Raising a 2-RDM bound without knowing the answer: 6 electrons in 6 orbitals of the cation C=C[NH+]=C with its C2–N bond stretched to 1.55 Å

The cation C₃H₆N⁺ (SMILES C=C[NH+]=C, with its heavy atoms numbered from the left), with its C2–N bond stretched from 1.39 to 1.55 Å. Bond lengths in Å: C1–C2 1.33; N–H8 1.03. We keep 6 electrons in 6 atom-centred combinations of RHF/cc-pVDZ orbitals, and freeze the other 24. They are 1 = sp(N→H8), 2 = s(H8), 3 = sp(C2→N), 4 = sp(N→C2), 5 = p(C1), 6 = p(C2).

H = Σ h_pq E_pq + ½ Σ (pq|rs)(E_pq E_rs − δ_qr E_ps), where E_pq = a_p†a_q + b_p†b_q, and a and b annihilate up and down electrons. Our bounds are for this finite model, defined by these rounded integrals, with h_pq = h_qp, (pq|rs) = (qp|rs) = (rs|pq) and all others zero. Repulsion integrals under 2 were replaced by their mean field. All energies are in millihartree.
h11 = −3236, h22 = −2264, h33 = −2639, h44 = −3263, h55 = −1772, h66 = −2323, h12 = −428, h13 = −51, h14 = −202, h23 = −34, h24 = −80, h34 = −407, h56 = −125
(11|11) = 957, (11|22) = 534, (11|33) = 370, (11|44) = 727, (11|55) = 210, (11|66) = 293, (22|22) = 791, (22|33) = 259, (22|44) = 389, (22|55) = 192, (22|66) = 223, (33|33) = 771, (33|44) = 498, (33|55) = 321, (33|66) = 593, (44|44) = 922, (44|55) = 233, (44|66) = 367, (55|55) = 601, (55|66) = 334, (66|66) = 606
(12|12) = 19, (13|13) = 4, (14|14) = 65, (24|24) = 8, (34|34) = 15, (35|35) = 2, (36|36) = 53, (46|46) = 2, (56|56) = 7
(11|13) = 24, (11|14) = 26, (11|23) = −3, (11|24) = 9, (11|34) = −16, (11|56) = −4, (22|12) = 35, (22|13) = 14, (22|14) = 17, (22|23) = −4, (22|24) = −25, (33|12) = −4, (33|13) = −17, (33|14) = 17, (33|23) = −7, (33|24) = 17, (33|34) = 13, (33|56) = −19, (44|12) = −26, (44|13) = 6, (44|14) = 23, (44|23) = −4, (44|24) = 32, (44|34) = 7, (44|56) = −7, (55|13) = −2, (55|14) = 12, (55|24) = 4, (55|34) = −6, (55|56) = −13, (66|13) = −13, (66|14) = 11, (66|23) = −5, (66|24) = 11, (66|34) = −5, (66|56) = −13
(12|14) = 5, (12|24) = −4, (12|34) = 2, (13|14) = −5, (13|34) = −2, (14|24) = −7, (14|34) = 3, (16|36) = −2, (35|36) = −5, (36|45) = 2

We want a good lower bound on the energy E of the lowest singlet, and will compare with a trial state only at the end. The variational 2-RDM (two-electron reduced density matrix) lower bound, or bootstrap, is a semidefinite program. Its unknowns are the one- and two-body moments (expectation values), and it minimizes ⟨H⟩ under conditions that the true state meets. The moments that it finds, the minimizer, need not be those of any state. They can be taken real, and averaged over spin rotations and the changes of orbitals' signs that leave H unchanged. We start with the sum rules ⟨N⟩ = 6, ⟨E_pq N⟩ = 6⟨E_pq⟩ and ⟨S²⟩ = 0, and with ⟨O†O⟩ ≥ 0 for every O that removes two electrons (the P condition), adds two (Q) or moves one (G). At each step we try further conditions, going on to larger ones, up to a limit, if none gains much. We shortlist them by their results, and from that list keep the cheapest that gains at least three quarters as much as the best.

For orbital 1, say, α1 = a1†a1, β1 = b1†b1, α1′ = 1 − α1, n1 = E11, q1 = n1 − 1, and S1 is its spin. Numbers are computed in floating point unless they are called proved. Proved bounds are rounded outwards. Unproved energies and gains can be off by 1 in their last digit, as we round them so that they add up. Working uses the printed numbers, an expectation value given without working uses the unrounded moments, and a 0 may be a small number rounded.

Step 1. P, Q and G give −11744.400. We show a few of the moments, rounded, in units of 10⁻⁵.
moment | meaning | minimizer
q1 | excess electrons in sp(N→H8) | 29776
q2 | excess electrons in s(H8) | −29730
q4 | excess electrons in sp(N→C2) | 27682
q1q2 | excess electrons in sp(N→H8) times excess electrons in s(H8) | −46625
q3q4 | excess electrons in sp(C2→N) times excess electrons in sp(N→C2) | −45560
q5q6 | excess electrons in p(C1) times excess electrons in p(C2) | −32301
S5·S6 | spin correlation of p(C1) and p(C2) | −50720
S3·S4 | spin correlation of sp(C2→N) and sp(N→C2) | −40746
S1·S2 | spin correlation of sp(N→H8) and s(H8) | −39949
E43 | an electron from sp(C2→N) to sp(N→C2) | 93861
E21 | an electron from sp(N→H8) to s(H8) | 93514
E21E43 | electrons from sp(N→H8) to s(H8) and from sp(C2→N) to sp(N→C2) | 93251

Erdahl's T1 condition is ⟨O†O + OO†⟩ ≥ 0 for any sum O of products of three annihilators. The three-body terms cancel. T2 is like T1, but for products of a creator followed by two annihilators. The negative eigenvalues of the whole T1 matrix, over spin orbitals, add up to −9320 in those units, with most weight on products of the orbitals 356 (8%), 346 (6%), 256 (6%) and 124 (6%). Those of T2 add up to −48109, led by 5†26 (3%), 6†56 (3%), 6†15 (3%) and 5†56 (3%).

To find the numbered tests, we scan thousands of simple inequalities at the minimizer, and pick a few that it breaks, favouring short ones with a large estimated gain.

(1) This tests the spins and occupations of sp(C2→N), p(C1) and p(C2) with the T2 operators u = b6†a5a6 and v = b3†a3a5, writing (u,v) for ⟨u†v + vu†⟩.
(u,u) = ⟨α5α6β6′ + α5′α6′β6⟩ = ⟨β6 + α5α6 − α5β6 − α6β6⟩ = 54609 + 3 − 33816 − 20800 = −4, which is already impossible
(v,v) = ⟨α3β3′α5 + α3′β3α5′⟩ = ⟨β3 − α3β3 + α3α5 − β3α5⟩ = 36166 − 8980 + 16238 − 17732 = 25692
(u,v) = ⟨a3†b6†b3a6⟩ = −1487
For O = 20u + v, (O,O) = 400(−4) + 25692 + 40(−1487) = −35388, which is impossible.

(2) X = β3 + α5 + β5 + α6 + β6 − 2 takes integer values, so X(X − 1) ≥ 0.
⟨½X(X − 1)⟩ = ⟨3 − 2 β3 − 2 α5 − 2 β5 − 2 α6 − 2 β6 + β3α5 + β3β5 + β3α6 + β3β6 + α5β5 + α5α6 + β5α6 + α5β6 + β5β6 + α6β6⟩ = 300000 − 2(36166) − 2(45361) − 2(45361) − 2(54609) − 2(54609) + 17732 + 16238 + 18383 + 19870 + 11518 + 3 + 33816 + 33816 + 3 + 20800 = −33, which is impossible.

Braces limit O to some orbitals. Three sets in braces give the orbitals for each of O's three factors. Doublet or quartet limits O to that spin. We can ask that a few orbitals have a positive reduced density matrix, with only the electron numbers and spins that the other orbitals can complete. Its higher moments are new unknowns, shared with any other condition on those orbitals.
A condition's cost is its number of Lagrange multipliers: one for an equation or inequality, and r(r + 1)/2 for each spin block with r rows, which makes 2034 for P, Q and G. Its least eigenvalue is that of its matrix at the current minimizer, in the moments' units, with a row for each distinct product of operators. Its gain is the rise in the bound when we add it and solve again. A density matrix has a row for each allowed state. Higher moments are chosen to make the least eigenvalue as large as possible, even where kept conditions share them.
To search for good orbitals for a type of condition, we estimate the gains of many choices, solve with up to three of the most promising, and list the best. Other candidates may just take the orbitals of a numbered test. In all we solve with 14 conditions, and list 7.
condition | cost | least eigenvalue | gain
(2) alone | 1 | – | 0.103
T2 on {3,4}†{5}{5,6} | 24 | −252 | 0.725
T1 on {3,5,6} | 37 | −125 | 0.476
T2 on {3,6}†{5}{3,6} | 46 | −91 | 0.286
density matrix of {3,5,6} | 105 | −17 | 1.045
quartet T2 on {4,6}†{4,6}{1,3,5,6} | 105 | −137 | 0.705
doublet T1 on {3,5}{4,6}{4,5,6} | 105 | −275 | 0.833
We keep the density matrix of {3,5,6}, and the bound rises to −11743.355.

Step 2. The unit is now 10⁻⁴. From here on we mostly pick moments that have changed a lot, or that a test below depends on.
moment | meaning | last minimizer | minimizer
q2q3 | excess electrons in s(H8) times excess electrons in sp(C2→N) | 508 | 518
S3·S6 | spin correlation of sp(C2→N) and p(C2) | 223 | 176
S4·S5 | spin correlation of sp(N→C2) and p(C1) | 220 | 176
E41 | an electron from sp(N→H8) to sp(N→C2) | 189 | 194
E43 | an electron from sp(C2→N) to sp(N→C2) | 9386 | 9400

The negative eigenvalues of T1 add up to −1110, led by 346 (7%), 345 (6%), 126 (6%) and 125 (6%). Those of T2 add up to −4785, led by 6†56 (3%), 5†56 (2%), 6†34 (2%) and 5†34 (2%).

(3) This tests the amplitude for moving an electron from sp(C2→N) to sp(N→C2) with the T2 operators u = a3†a1a2, v = a4†a1a2 and w = b4†b1a2.
(u,u) = ⟨α1α2α3′ + α1′α2′α3⟩ = ⟨α3 + α1α2 − α1α3 − α2α3⟩ = 3617 + 5 − 2392 − 1230 = 0
(v,v) = ⟨α1α2α4′ + α1′α2′α4⟩ = ⟨α4 + α1α2 − α1α4 − α2α4⟩ = 6384 + 5 − 4095 − 2287 = 7
(w,w) = ⟨β1α2β4′ + β1′α2′β4⟩ = ⟨β4 + β1α2 − β1β4 − α2β4⟩ = 6384 + 2670 − 4095 − 2358 = 2601
(u,v) = ⟨a4†a3 − a4†a3α1 − a4†a3α2⟩ = 4700 − 3061 − 1630 = 9
(u,w) = ⟨a1†b4†b1a3⟩ = 25
(v,w) = ⟨a1†b4†b1a4⟩ = −70
For O = 20u − 16v − w, (O,O) = 400(0) + 256(7) + 2601 − 640(9) − 40(25) + 32(−70) = −4607, which is impossible.

T2′ extends T2 by letting each of its two squares add its own single annihilators, on any of the same orbitals, to O.
We solve with 12 conditions, and list 6.
condition | cost | least eigenvalue | gain
(3) alone | 1 | – | 0.088
T2 on {3,4}†{1}{2} | 13 | −11 | 0.168
T2 on {2,3,4}†{6}{5,6} | 51 | −15 | 0.193
doublet T1 on {1,3}{1,2,4}{2,3,4} | 171 | −18 | 0.817
T1 on {1,2,3,4} | 220 | −18 | 1.010
T2′ on {1,3,4}†{2}{1,3} | 231 | −15 | 0.393
We keep doublet T1 on {1,3}{1,2,4}{2,3,4}, and the bound rises to −11742.538.

Step 3. The unit is now 10⁻⁵.
moment | meaning | last minimizer | minimizer
S1·S4 | spin correlation of sp(N→H8) and sp(N→C2) | 1046 | 759
S1·S5 | spin correlation of sp(N→H8) and p(C1) | −254 | −395
S2·S3 | spin correlation of s(H8) and sp(C2→N) | 1046 | 785
E21 | an electron from sp(N→H8) to s(H8) | 93483 | 93534
E41E32 | electrons from sp(N→H8) to sp(N→C2) and from s(H8) to sp(C2→N) | 1497 | 1021

The negative eigenvalues of T1 add up to −9818, led by 346 (7%), 345 (6%), 126 (6%) and 125 (6%). Those of T2 add up to −45011, led by 5†26 (4%), 6†15 (4%), 5†16 (3%) and 6†56 (3%).

(4) This tests the amplitude for moving two electrons from sp(N→C2) and p(C1) to sp(N→H8) and p(C2) with the T2 operators u = b5†a3a4, v = b5†a1a2, w = b4†a4a6 and x = b6†a2a4.
(u,u) = ⟨α3α4β5′ + α3′α4′β5⟩ = ⟨β5 + α3α4 − α3β5 − α4β5⟩ = 19
(v,v) = ⟨α1α2β5′ + α1′α2′β5⟩ = ⟨β5 + α1α2 − α1β5 − α2β5⟩ = 68
(w,w) = ⟨α4β4′α6 + α4′β4α6′⟩ = ⟨β4 − α4β4 + α4α6 − β4α6⟩ = 25774
(x,x) = ⟨α2α4β6′ + α2′α4′β6⟩ = ⟨β6 + α2α4 − α2β6 − α4β6⟩ = 21864
(u,v) = ⟨a3†a4†a2a1⟩ = 24
(u,w) = ⟨a6†b5†b4a3⟩ = 841
(u,x) = ⟨−a3†b6†b5a2⟩ = −231
(v,w) = 0
(v,x) = ⟨a1†b6†b5a4⟩ = 1161
(w,x) = ⟨a6†b6†b4a2⟩ = 198
For O = 20u − 16v − w + x, (O,O) = 400(19) + 256(68) + 25774 + 21864 − 640(24) − 40(841) + 40(−231) + 32(0) − 32(1161) − 2(198) = −23142, which is impossible.

Three-positivity is ⟨O†O⟩ ≥ 0 for every O with terms of degree one and three, with the three-body moments as new unknowns.
We solve with 25 conditions, and list 12. From a long list like this one we also drop some at random, but never the best of all.
condition | cost | least eigenvalue | gain
(4) alone | 1 | – | 0.014
(4) with any coefficients | 10 | −40 | 0.036
T1 on {1,2,4} | 37 | −24 | 0.019
doublet T1 on {5,6}{1,5,6}{2,5,6} | 105 | −578 | 0.011
T2 on {1,2,3,4}†{5,6}{5,6} | 146 | −648 | 0.152
T1 on {1,2,3,4} | 220 | −63 | 0.193
T2′ on {1,2,3,4}†{5,6}{5,6} | 416 | −650 | 0.153
quartet T2 on {1,3,4,5,6}†{3,5,6}{4,5,6} | 465 | −174 | 0.244
T1 on {1,2,3,4,6} | 875 | −96 | 0.431
three-positivity on {1,2,3} | 1094 | −20 | 0.141
T2′ on {1,2,3,4,5,6}†{3,5,6}{3,5,6} | 2382 | −658 | 0.244
all of T1 | 2695 | −771 | 0.659
We keep all of T1, and the bound rises to −11741.879.

Step 4. The unit is now 10⁻⁴.
moment | meaning | last minimizer | minimizer
S3·S5 | spin correlation of sp(C2→N) and p(C1) | −192 | −147
S3·S6 | spin correlation of sp(C2→N) and p(C2) | 180 | 140
S4·S5 | spin correlation of sp(N→C2) and p(C1) | 179 | 140
E43 | an electron from sp(C2→N) to sp(N→C2) | 9400 | 9403
E65 | an electron from p(C1) to p(C2) | 9231 | 9242

The whole T1 matrix has hardly any negative part. The negative eigenvalues of T2 add up to −206, led by 5†56 (11%), 6†56 (11%), 6†55 (11%) and 5†66 (10%).

We solve with 10 conditions, and list 7.
condition | cost | least eigenvalue | gain
quartet T2 on {1,2,3,4} | 300 | −0.28 | 0.005
density matrix of {2,3,4,6} | 860 | −0.04 | 0.150
T1 on {1,2,3,4,6} | 875 | 0 | 0.000
three-positivity on {1,2,4} | 1094 | −0.33 | 0.005
density matrices of {1,2,3,4} and {2,3,4,6} | 1720 | −0.08 | 0.248
quartet T2 | 4095 | −0.93 | 0.035
all of T2 | 27531 | −27 | 0.358
The last addition has cut the gain of T1 on {1,2,3,4,6} from 0.431 to 0.000. We keep all of T2, and the bound rises to −11741.521.

We stop here, as the conditions have grown too costly.

How much is still missing? The bound has risen by 2.879, while the sum of T2's negative eigenvalues, in units of 10⁻⁴, has gone from −4811 to 0. But that sum can't see what T2 itself misses, so a small one doesn't mean a small gap. To know, we need an upper bound.
A configuration lists the number of electrons in each orbital. The upper bound comes from a trial state, here the lowest singlet eigenvector, at −11741.469. Its main configurations, with their weights rounded down, are 111111 19.1%, 201111 14.6%, 110211 13.6%, 200211 8.5%, 111102 5.7%, 110202 4.8%. So the gap was 2.931 and is now 0.052, with 98% of it closed.

These four additions cost 30502. Leaving out each addition in turn would lose 0.000, 0.000, 0.000 and 0.358. So all of T1, for one, could now be dropped. For comparison, P, Q and G would leave 0.457 with all of T1 at a cost of 2695, or 0.053 with all of T2′ at a cost of 30201.

For the conditions that we kept, the Lagrange multipliers write H as a constant plus terms with nonnegative expectation values (a sum-of-squares certificate, too long to print). Rounding them and the trial state, checking in exact arithmetic and rounding the result outwards proves −11741.521 ≤ E ≤ −11741.469.
Evaluating the certificate in the trial state shows where the remaining gap is, rounded so as to add up: 0.001 in P, 0.033 in G, 0.001 in all of T1 and 0.017 in all of T2. The other conditions have under 0.001 each.